Young-diagram inequalities for an SU(4) strip with three sites, two triangles and one pendant site per cell

For each n ∈ ℤ, the sites aₙ, bₙ and cₙ have four states (colours), P swaps two sites, and

H = Σₙ [P(aₙ, bₙ) + P(aₙ, aₙ₊₁) + P(aₙ, bₙ₊₁) + P(bₙ, aₙ₊₁) + P(bₙ, cₙ)].

Bound the ground-state energy per cell, e, in exact rationals.

Bounds and percentage ranges are rounded outwards (lower ends down, upper ends up), but values after ≈ are rounded to the nearest. The gap and percentages come from the printed bounds.

Averaged over n, let x = ⟨P(aₙ, bₙ)⟩, y = ⟨P(aₙ, aₙ₊₁)⟩, z = ⟨P(aₙ, bₙ₊₁) + P(bₙ, aₙ₊₁)⟩/2 and u = ⟨P(bₙ, cₙ)⟩, so that e = x + y + 2z + u. A block here is two groups of sites, with one coupling inside each and one between them. The sum P(A) of all swaps in a group equals Σ(column − row) over the boxes of its Young diagram, which has at most four rows and is written by row lengths. The swaps across are P(A; B) = P(A ∪ B) − P(A) − P(B), and α⊗β → γ gives the diagrams of A, B and A ∪ B. A block's lowest level, averaged over its images under the lattice's symmetries, is a linear inequality on the means, and a linear program combines these.

Single bonds give x ≥ −1, y ≥ −1, z ≥ −1 and u ≥ −1, so e ≥ −1 − 1 − 2 − 1 = −5. Such blocks of three or four gain nothing in x, y, z and u alone.

Blocks of five sites:
- P(a₁, b₁, b₂, a₃; a₂) is least for [211]⊗[1] → [2111], at −5 + 2 = −3, so x + 2y + z ≥ −3 (the last optimum had −4).
- P(a₁, a₂, c₂, a₃; b₂) is least for [211]⊗[1] → [2111], at −5 + 2 = −3, so x + 2z + u ≥ −3 (was −4).
- P(a₁, b₁, a₃, b₃; a₂) is least for [211]⊗[1] → [2111], at −5 + 2 = −3, so y + z ≥ −3/2 (was −2).
Then e = (1/3)(x + 2y + z) + (2/3)(x + 2z + u) + (1/3)(y + z) + (1/3)u ≥ −1 − 2 − 1/2 − 1/3 = −23/6 ≈ −3.8333. An optimal point is x = −2/3, y = −5/6, z = −2/3, u = −1.

Blocks of six sites:
- P(a₁, b₁, b₂, a₃, b₃; a₂) is least for [221]⊗[1] → [2211], at −5 + 2 = −3, tied with [311]⊗[1] → [3111], so x + 2y + 2z ≥ −3 (was −11/3).
Then e = (1/2)(x + 2y + 2z) + (1/2)(x + 2z + u) + (1/2)u ≥ −3/2 − 3/2 − 1/2 = −7/2 = −3.5. An optimal point is x = −1, y = −1/2, z = −1/2, u = −1.

Bring in the uncoupled p = ⟨P(aₙ, cₙ₊₁) + P(cₙ, aₙ₊₁)⟩/2, q = ⟨P(aₙ, cₙ)⟩ and r = ⟨P(aₙ, aₙ₊₂)⟩, which must cancel in the end:
- P(a₁, a₂, b₂, c₂, a₃) is least in [2111], at −1 − 2 − 3 + 1 = −5, so x + 2y + 2z + u + 2p + q + r ≥ −5.
- P(b₁, c₁, b₂, a₃; a₁, a₂) is least for [211]⊗[2] → [2211], at −5 + 2 − 1 = −4, tied with [22]⊗[11] → [2211], [22]⊗[2] → [222] and [31]⊗[11] → [3111], so 2x + y + 2z + p + q + r ≥ −4.
- P(b₁, c₁, b₂, c₂; a₁, a₂) is least for [211]⊗[2] → [2211], at −5 + 2 − 1 = −4, tied with [22]⊗[11] → [2211], [22]⊗[2] → [222] and [31]⊗[11] → [3111], so x + z + p + q ≥ −2.
- 2P(a₁, c₁; b₁) − P(a₁, c₁) is least for [11]⊗[1] → [111], at 2(−3 + 1) − (−1) = −3, tied with [2]⊗[1] → [21], so 2x + 2u − q ≥ −3.
- 3P(a₁, c₂, a₃; b₂) − P(a₁, c₂, a₃) is least for [111]⊗[1] → [1111], at 3(−6 + 3) − (−3) = −6, tied with [21]⊗[1] → [211] and [3]⊗[1] → [31], so 6z + 3u − 2p − r ≥ −6.
Then e = (17/46)(x + 2y + 2z) + (5/46)(x + 2y + 2z + u + 2p + q + r) + (1/23)(2x + y + 2z + p + q + r) + (1/23)(x + z + p + q) + (9/46)(2x + 2u − q) + (7/46)(6z + 3u − 2p − r) + (1/23)u ≥ −51/46 − 25/46 − 4/23 − 2/23 − 27/46 − 21/23 − 1/23 = −159/46 ≈ −3.4565. An optimal point is x = −17/23, y = −25/46, z = −27/46, u = −1, p = −9/46, q = −11/23, r = −3/23.

All two-group blocks of up to six among nine consecutive sites (ordered a₁, b₁, c₁, a₂, …), with 18 unknowns, give e ≥ −296/87 ≈ −3.4023 from 10 inequalities, a separate certificate that is not printed. The uncoupled p, q and r were picked with hindsight, by trying subsets of the means in this program's certificate.

From above, take products of antisymmetrized blocks. A swap is −1 inside one, and between blocks its mean is the chance of equal colours. Periods of 1, 2, 3 and 4 cells were searched.
- Single sites, repeated every two cells: give colour 1 to a₁, c₁, c₂, colour 2 to b₁, b₂ and colour 3 to a₂. Then x = 0, y = 0, z = 0 and u = 0, so e ≤ 0.
- Pairs, repeated every two cells: antisymmetrize a₁a₂ in colours {1, 2}, b₁c₁ in colours {3, 4} and b₂c₂ in colours {3, 4}. Then x = 0, y = (−1 + 1/2)/2 = −1/4, z = 0 and u = −1, so e ≤ −5/4 = −1.25.
- Up to four sites, repeated every two cells: antisymmetrize a₁b₁a₂b₂ in a singlet; give colour 1 to c₁, c₂. Then x = −1, y = (−1 + 1/4)/2 = −3/8, z = (−2×1 + 2×1/4)/4 = −3/8 and u = 1/4, so e ≤ −15/8 = −1.875.

Numerically, weighted clusters of 8 sites certify e ≥ −3.028 (2 s for the best cluster tried), and a matrix-product state of bond dimension 32 certifies e ≤ −2.581 (6 s). The gap between the rational bounds −296/87 (from all two-group blocks) and −15/8 is 1.53, about 40% of the best upper bound's depth below the infinite-temperature energy of 1.25. By the numerical bounds, the rational lower bound's own error is 24 to 54% of that gap.

The matrix-product state has x = −0.747, y = −0.426, z = −0.309, u = −0.789, p = 0.112, q = −0.214 and r = 0.362 (uncertified).

With coupling J on the u bonds, e = x + y + 2z + Ju. Keep to coupled pairs. Other blocks then matter too:
- 2P(a₁, a₂; b₁) − P(a₁, a₂) is least for [11]⊗[1] → [111], at 2(−3 + 1) − (−1) = −3, tied with [2]⊗[1] → [21], so 2x − y + 2z ≥ −3.

J | optimal x, y, z, u | e ≥
0 to 1/2 | −3/5, −1/5, −1, −2/5 | −14/5 − (2/5)J
1/2 to 4 | −1, −1/2, −1/2, −1 | −5/2 − J